23 + 2 unequal charges on the sphere S³ with the logarithmic repulsion −ln r

25 classical particles lie on the unit sphere in ℝ⁴: 23 of kind A with charge q = 1 and 2 of kind B with charge q = 3. A pair at chord distance r has the energy qq′ times −ln r. Enclose the lowest total energy E₀.

Bounds are rounded outwards (lower ones down, upper ones up). Unless stated otherwise, gaps come from the printed bounds, and shares of the gap are rounded so that they add up.

With t = x·y = 1 − r²/2, two unit charges have f(t) = −½ ln(2 − 2t). The zonal polynomials of S³ are P₁ = t, P₂ = (4t² − 1)/3, P₃ = 2t³ − t, P₄ = (16t⁴ − 12t² + 1)/5, … By the addition theorem, Σ_ij z_i z_j P_k(t_ij) ≥ 0 for any weights z.

First take z = q. Then any h = Σ c_k P_k ≤ f with c₁, c₂, … ≥ 0 gives E₀ ≥ [841c₀ − 41h(1)]/2, as Σq = 29 and Σq² = 41. That is the Delsarte–Yudin problem for M = 841/41 ≈ 20.512 equal particles. If their low multipoles vanished, a particle's partners would have Σ t^j = M⟨t^j⟩ − 1, with the uniform average ⟨t^j⟩, that is −1, 4.128, −1, 1.564, −1, 0.6025, … The best h of degree m touches f at the nodes t of their Gauss or Radau rule, with weights w, and proves 20.5 Σ w f. The table uses the unrounded t and w.
m | t (w) | f(t) | lower bound
1 | −0.051 (19.51) | −0.3716 | −148.7
2 | −1 (3.68), 0.169 (15.84) | −0.6931, −0.2540 | −134.71
3 | −0.556 (8.79), 0.363 (10.72) | −0.5676, −0.1214 | −128.97
4 | −1 (1.05), −0.401 (9.32), 0.415 (9.14) | −0.6931, −0.5153, −0.07839 | −128.11
5 | −0.955 (1.31), −0.385 (9.17), 0.418 (9.03) | −0.6818, −0.5093, −0.07580 | −128.08

A single h touches f at the same t for all pairs, whatever their charges. Instead give pairs of the kinds a and b their own h_ab = c_ab + Σ G_k[a, b] P_k ≤ f. If the matrices G_k are positive semidefinite, each multipole term T_k = ½ Σ_ij q_i q_j G_k[a_i, a_j] P_k(t_ij) is nonnegative, and E is a constant plus Σ_pairs qq′(f − h_ab) + Σ T_k. A certificate of degree 4, checked in interval arithmetic, is
h_AA = −0.26735 + 0.612 P₁ + 0.2703 P₂ + 0.1234 P₃ + 0.0391 P₄
h_AB = −0.2773 + 0.5757 P₁ + 0.2176 P₂ + 0.0718 P₃ + 0.0115 P₄
h_BB = −0.28886 + 0.5416 P₁ + 0.1752 P₂ + 0.0418 P₃ + 0.0034 P₄
The G_k pass an exact positivity test, with determinants 2.9×10⁻⁵, 6.8×10⁻⁶, 2.9×10⁻⁶, 6.9×10⁻⁷. The constant is qq′c_ab for each pair, less ½q² Σ_k G_k[a, a] for each particle:
E₀ ≥ 253 × (−0.26735) + 138 × (−0.2773) + 9 × (−0.28886) − 11.5 × 1.0448 − 9 × 0.762 = −127.37989.

Semidefinite programs give the best certificates. The middle columns are the dual optimum's nearest shell with at least 0.05 partners, as t (partners), and are uncertified.
degree | A around A | A around B | B around B | lower bound | seconds
1 | −0.02 (22) | −0.099 (23) | −0.183 (1) | −148.5 | 0.07
2 | 0.216 (17.81) | 0.089 (18.65) | −0.053 (1) | −134.43 | 0.1
4 | 0.507 (9.36) | 0.229 (14.23) | −0.003 (0.71) | −127.365 | 0.2
5 | 0.536 (8.24) | 0.283 (11.71) | 0.034 (1) | −126.981 | 0.2
6 | 0.536 (8.24) | 0.287 (11.32) | 0.074 (1) | −126.965 | 0.3
10 | 0.54 (8.02) | 0.284 (11.86) | 0.067 (0.8) | −126.954 | 0.5
18 | 0.54 (8.02) | 0.284 (11.85) | 0.068 (0.81) | −126.954 | 0.9

The best of 800 numerical descents has its nearest pairs in these ranges (up to four in a row).
pairs | t (partners) | energy of all such pairs
A around A | 0.6 to 0.53 (6.26), 0.47 to 0.43 (0.87), 0.37 to 0.31 (1.3), 0.15 (0.43) | −73.064
A around B | 0.32 to 0.31 (10), 0.19 (0.5), 0.1 (0.5), −0.43 to −0.48 (10) | −50.979
B around B | 0.07 (1) | −2.790
So −126.954 ≤ E₀ ≤ −126.833. Relative to the correlation energy (the 26.83 saved over random positions), the gap is 4.6% with a single h of degree 5, and with matrices 81% at degree 1, 28% at 2, 2.0% at 4, 0.55% at 5, 0.49% at 6, 0.45% at 10 and 0.45% at 18.

From unrounded values, the last gap comes from f − h on AA pairs (27%), T₃ (21%), T₄ (16%), T₅ (12%) and other terms, each no larger (24% in all). In the degree-18 certificate, the top eigenvectors of G₁, G₂, …, times the charges, weight a B 2.78, 2.27, 1.45, 0.39, −0.85 times as much as an A, against the charge ratio 3.